Casimir bounds for Ni₆Mn₄ as a polyhedron of 2 triangles, 4 quadrilaterals and 2 pentagons

Sites 1, 4, 7, 8 are Mn²⁺ (s = 5/2); sites 2, 3, 5, 6, 9, 10 are Ni²⁺ (s = 1). H = Σ J Sᵢ·Sⱼ over 16 bonds (model values, cm⁻¹):
J = 10 on 2–9, 3–6
J = 8 on 1–2, 1–10, 2–3, 3–4, 4–5, 5–6, 9–10
J = 6 on 1–7, 4–8, 7–8
J = 4 on 5–8, 6–7, 7–10, 8–9
Bound E₀, the lowest of its 944,784 energies, by splitting H into solvable pieces.

Bounds are rounded outwards (lower ones down, upper ones up). Gaps, the slack and its shares come from the printed numbers.

If H is a sum of pieces, E₀ is at least the sum of their lowest eigenvalues. S(A) sums the spins on the sites A, so S(A)² = Σ s(s+1) + 2Σ Sᵢ·Sⱼ. Two such spins of sizes a and b, coupled to c (written a ⊗ b → c), have S(A)·S(B) = [c(c+1) − a(a+1) − b(b+1)]/2. Images are under (1 4)(2 3)(5 10)(6 9)(7 8).

Minimizing each bond, E₀ ≥ −4×8×1×(5/2 + 1) − 3×6×(5/2)×(5/2 + 1) − 3×8×1×(1 + 1) − 2×10×1×(1 + 1) − 4×4×1×(5/2 + 1) = −413.5. That would need S₇·S(1,6,8,10) = −2×8.75 − 2×3.5 = −24.5, below its minimum −20.

A star is a site with some of its neighbours. A linear program shares the couplings among stars:
  3 S₁·S(2,7,10) ≥ −3×(5/2)×(9/2 + 1) = −41.25; likewise S₄·S(3,5,8)
  3 S₂·S(1,3,9) ≥ −3×1×(9/2 + 1) = −16.5; likewise S₃·S(2,4,6)
  4 S₆·S(3,5,7) ≥ −4×1×(9/2 + 1) = −22; likewise S₉·S(2,8,10)
  3 S₇·S(1,8,10) ≥ −3×(5/2)×(6 + 1) = −52.5; likewise S₈·S(4,5,7)
  2 S₂·S(1,9) ≥ −2×1×(7/2 + 1) = −9; likewise S₃·S(4,6)
  S₂·S(3,9) ≥ −1×(2 + 1) = −3; likewise S₃·S(2,6)
  4 S₅·S(4,6) ≥ −4×1×(7/2 + 1) = −18; likewise S₁₀·S(1,9)
  S₅·S(4,8) ≥ −1×(5 + 1) = −6; likewise S₁₀·S(1,7)
Pairs in several pieces get their full J: 2×3 + 2 = 8 on 1–2; 2×3 = 6 on 1–7, 7–8; 4 + 3 + 1 = 8 on 1–10; 2×3 + 2×1 = 8 on 2–3; 4 + 3 + 2 + 1 = 10 on 2–9; 2×4 = 8 on 5–6; 3 + 1 = 4 on 5–8 (and pairs equivalent by symmetry). So E₀ ≥ −2×41.25 − 2×16.5 − 2×22 − 2×52.5 − 2×9 − 2×3 − 2×18 − 2×6 = −336.5. No weights do better: ⟨Sᵢ·Sⱼ⟩ = −2.5 on 1–2, 3–4, 5–8, 6–7, 7–10, 8–9; −7.75 on 1–7, 4–8; −3.5 on 1–10, 4–5; −1 on 2–3, 5–6, 9–10; −2 on 2–9, 3–6; −7.25 on 7–8 obeys all such inequalities at this energy. But it makes S(1,7,10)² = 19.5 + 2×(−7.75 − 3.5 − 2.5) = −8, below its minimum 0.

Adding triangles:
  4 S₂·S(1,3,9) ≥ −4×1×(9/2 + 1) = −22; likewise S₃·S(2,4,6)
  4 S₆·S(3,5,7) ≥ −4×1×(9/2 + 1) = −22; likewise S₉·S(2,8,10)
  2 S(1,7,10)² ≥ 0; likewise S(4,5,8)²
  2 S₂·S(1,9) ≥ −2×1×(7/2 + 1) = −9; likewise S₃·S(4,6)
  4 S₅·S(4,6) ≥ −4×1×(7/2 + 1) = −18; likewise S₁₀·S(1,9)
  2 S₇·S(1,8) ≥ −2×(5/2)×(5 + 1) = −30; likewise S₈·S(4,7)
  2 S₁·S₂ ≥ −2×1×(5/2 + 1) = −7; likewise S₃·S₄
  2 S₇·S₈ ≥ −2×(5/2)×(5/2 + 1) = −17.5
Pairs in several pieces get their full J: 4 + 2×2 = 8 on 1–2; 4 + 2 = 6 on 1–7; 2×4 = 8 on 1–10, 2–3, 5–6; 2×4 + 2 = 10 on 2–9; 3×2 = 6 on 7–8 (and pairs equivalent by symmetry). Subtract the squares' s(s+1) terms, 4×2 + 8×8.75 = 78. So E₀ ≥ −2×22 − 2×22 − 2×9 − 2×18 − 2×30 − 2×7 − 17.5 − 78 = −311.5. Bicliques such as S(1,9)·S(2,10) gain nothing.

S(A)², S(B)² and S(A)·S(B) commute, so mixed pieces are solvable too, bonded or not:
  −(7/5) S(1,2)·S(3,6) + (9/40) S(1,2)² + (49/40) S(3,6)² is least at 3/2 ⊗ 0 → 3/2: −(7/5)×0 + (9/40)×(15/4) + (49/40)×0 = 27/32 [2 images]
  (27/5) S₂·S(1,3,9) + (7/10) S(1,3,9)² is least at 1 ⊗ 7/2 → 5/2: (27/5)×(−9/2) + (7/10)×(63/4) = −531/40 [2 images]
  4 S₅·S(4,6,8) + (27/40) S(4,6,8)² is least at 1 ⊗ 2 → 1: 4×(−3) + (27/40)×6 = −159/20 [2 images]
  3 S₇·S(1,6,8) + (7/10) S(1,6,8)² is least at 5/2 ⊗ 5 → 5/2: 3×(−15) + (7/10)×30 = −24 [2 images]
  −(7/5) S₁·S(8,9) + (1/2) S(8,9)² is least at 5/2 ⊗ 7/2 → 6: −(7/5)×(35/4) + (1/2)×(63/4) = −35/8 [2 images]
  (43/20) S₂·S(1,9) + (3/20) S(1,9)² is least at 1 ⊗ 7/2 → 5/2: (43/20)×(−9/2) + (3/20)×(63/4) = −117/16 [2 images]
  4 S₅·S(4,6) + (11/20) S(4,6)² is least at 1 ⊗ 7/2 → 5/2: 4×(−9/2) + (11/20)×(63/4) = −747/80 [2 images]
  −(11/4) S₆·S(4,8) + (33/40) S(4,8)² is least at 1 ⊗ 1 → 2: −(11/4)×1 + (33/40)×2 = −11/10 [2 images]
Pairs in several pieces get their full J: 27/5 + 43/20 + 9/20 = 8 on 1–2; 7/5 − 7/5 = 0 on 1–3, 1–6, 1–8, 2–6; 3 + 33/20 + 27/20 = 6 on 1–7; 7/5 + 27/20 + 11/10 + 3/10 − 7/5 − 11/4 = 0 on 1–9; 2×4 = 8 on 1–10, 5–6; 2×27/5 − 2×7/5 = 8 on 2–3; 27/5 + 49/20 + 43/20 = 10 on 2–9; 3 + 1 = 4 on 6–7; 7/5 + 27/20 − 11/4 = 0 on 6–8; 2×3 = 6 on 7–8 (and pairs equivalent by symmetry). Subtract the squares' s(s+1) terms, (261/20)×(35/4) + (133/10)×2 = 11263/80. So E₀ ≥ 2×27/32 − 2×531/40 − 2×159/20 − 2×24 − 2×35/8 − 2×117/16 − 2×747/80 − 2×11/10 − 11263/80 = −1369/5.

Any state's mean energy bounds E₀ from above. A collinear state with 2, 4, 6, 7, 10 down frustrates 5–8, 6–7, 7–10, 8–9 and gives −3×37.5 − 4×20 − 2×10 − 3×8 + 4×10 = −196.5. In a coupled state Sᵢ acts as gᵢS(A) (projection theorem), with g = 1 at first. Joining A to B adds the energy K times the product S(A)·S(B), where K = Σ J gᵢgⱼ over the bonds between them:
  Align S(2,10) to 2: g = 1/2.
  Align S(3,5) to 2: g = 1/2.
  S(2,10) with S₉, 2 ⊗ 1 → 1: product (2 − 6 − 2)/2 = −3, K = 10×(1/2) + 8×(1/2) = 9, energy −27; g scales by (6 − 3)/2 = 3/2 and −1/2.
  S₁ with S(2,9,10), 5/2 ⊗ 1 → 3/2: product (3.75 − 8.75 − 2)/2 = −3.5, K = 2×8×(3/4) = 12, energy −42; g scales by (8.75 − 3.5)/3.75 = 7/5 and −2/5.
  S(3,5) with S₆, 2 ⊗ 1 → 1: product (2 − 6 − 2)/2 = −3, K = 10×(1/2) + 8×(1/2) = 9, energy −27; g scales by (6 − 3)/2 = 3/2 and −1/2.
  S(3,5,6) with S₄, 1 ⊗ 5/2 → 3/2: product (3.75 − 2 − 8.75)/2 = −3.5, K = 2×8×(3/4) = 12, energy −42; g scales by (2 − 3.5)/3.75 = −2/5 and 7/5.
  S(1,2,9,10) with S₈, 3/2 ⊗ 5/2 → 4: product (20 − 3.75 − 8.75)/2 = 3.75, K = 4×(1/5) = 0.8, energy 3; g scales by (3.75 + 3.75)/20 = 3/8 and 5/8.
  S(3,4,5,6) with S₇, 3/2 ⊗ 5/2 → 4: product (20 − 3.75 − 8.75)/2 = 3.75, K = 4×(1/5) = 0.8, energy 3; g scales by (3.75 + 3.75)/20 = 3/8 and 5/8.
  S(1,2,8,9,10) with S(3…7), 4 ⊗ 4 → 0: product (0 − 20 − 20)/2 = −20, K = 2×6×(21/40)×(5/8) + 8×(−9/80)×(−9/80) + 2×4×(−9/80)×(5/8) + 6×(5/8)×(5/8) = 5.82, energy −116.4.
So E₀ ≤ −2×27 − 2×42 + 2×3 − 116.4 = −248.4, with S = 0.

method | certified E₀ | relative gap to −254.72
16 bonds | ≥ −413.50 | 62%
+ 54 stars | ≥ −336.50 | 32%
+ 2 triangles | ≥ −311.50 | 22%
+ 4 bicliques | ≥ −311.50 | 22%
16 pieces as above | ≥ −273.80 | 7.5%
best mixed pieces found (1 s) | ≥ −269.33 | 5.7%
SDP, ⟨O†O⟩ ≥ 0 for O linear in the spins (25 moments, <0.1 s) | ≥ −323.95 | 27%
SDP, O quadratic (560 moments, 0.5 s) | ≥ −257.88 | 1.2%
collinear | ≤ −196.50 | 23%
coupled | ≤ −248.40 | 2.5%
matrix-product state (80 multiplets kept, S = 0, 1 s) | ≤ −254.72 | 0

Uncertified ⟨Sᵢ·Sⱼ⟩, averaged over images, in the matrix-product state (coupled state in brackets): −2.82 (−2.63) on 1–2, −6.90 (−6.56) on 1–7, −2.48 (−2.63) on 1–10, −0.80 (−0.25) on 2–3, −1.31 (−1.50) on 2–9, −1.55 (−1.50) on 5–6, 1.15 (1.41) on 5–8, 0.64 (0.75) on 6–7, −7.35 (−7.81) on 7–8. The last split's slack, −254.72 + 273.8 = 19.08, divides among its pieces by how far their means in that state (from unrounded correlations) exceed their minima:
piece | mean | minimum | share with images
−2.75 S₆·S(4,8) + 0.825 S(4,8)² | 0.54 | −1.1 | 17%
−1.4 S(1,2)·S(3,6) + 0.225 S(1,2)² + 1.225 S(3,6)² | 2.43 | 27/32 | 17%
4 S₅·S(4,6,8) + 0.675 S(4,6,8)² | −6.43 | −7.95 | 16%
5.4 S₂·S(1,3,9) + 0.7 S(1,3,9)² | −12.1 | −13.275 | 12%
4 S₅·S(4,6) + 0.55 S(4,6)² | −8.2 | −9.3375 | 12%
3 S₇·S(1,6,8) + 0.7 S(1,6,8)² | −22.9 | −24 | 12%
−1.4 S₁·S(8,9) + 0.5 S(8,9)² | −3.59 | −4.375 | 8%
2.15 S₂·S(1,9) + 0.15 S(1,9)² | −6.73 | −7.3125 | 6%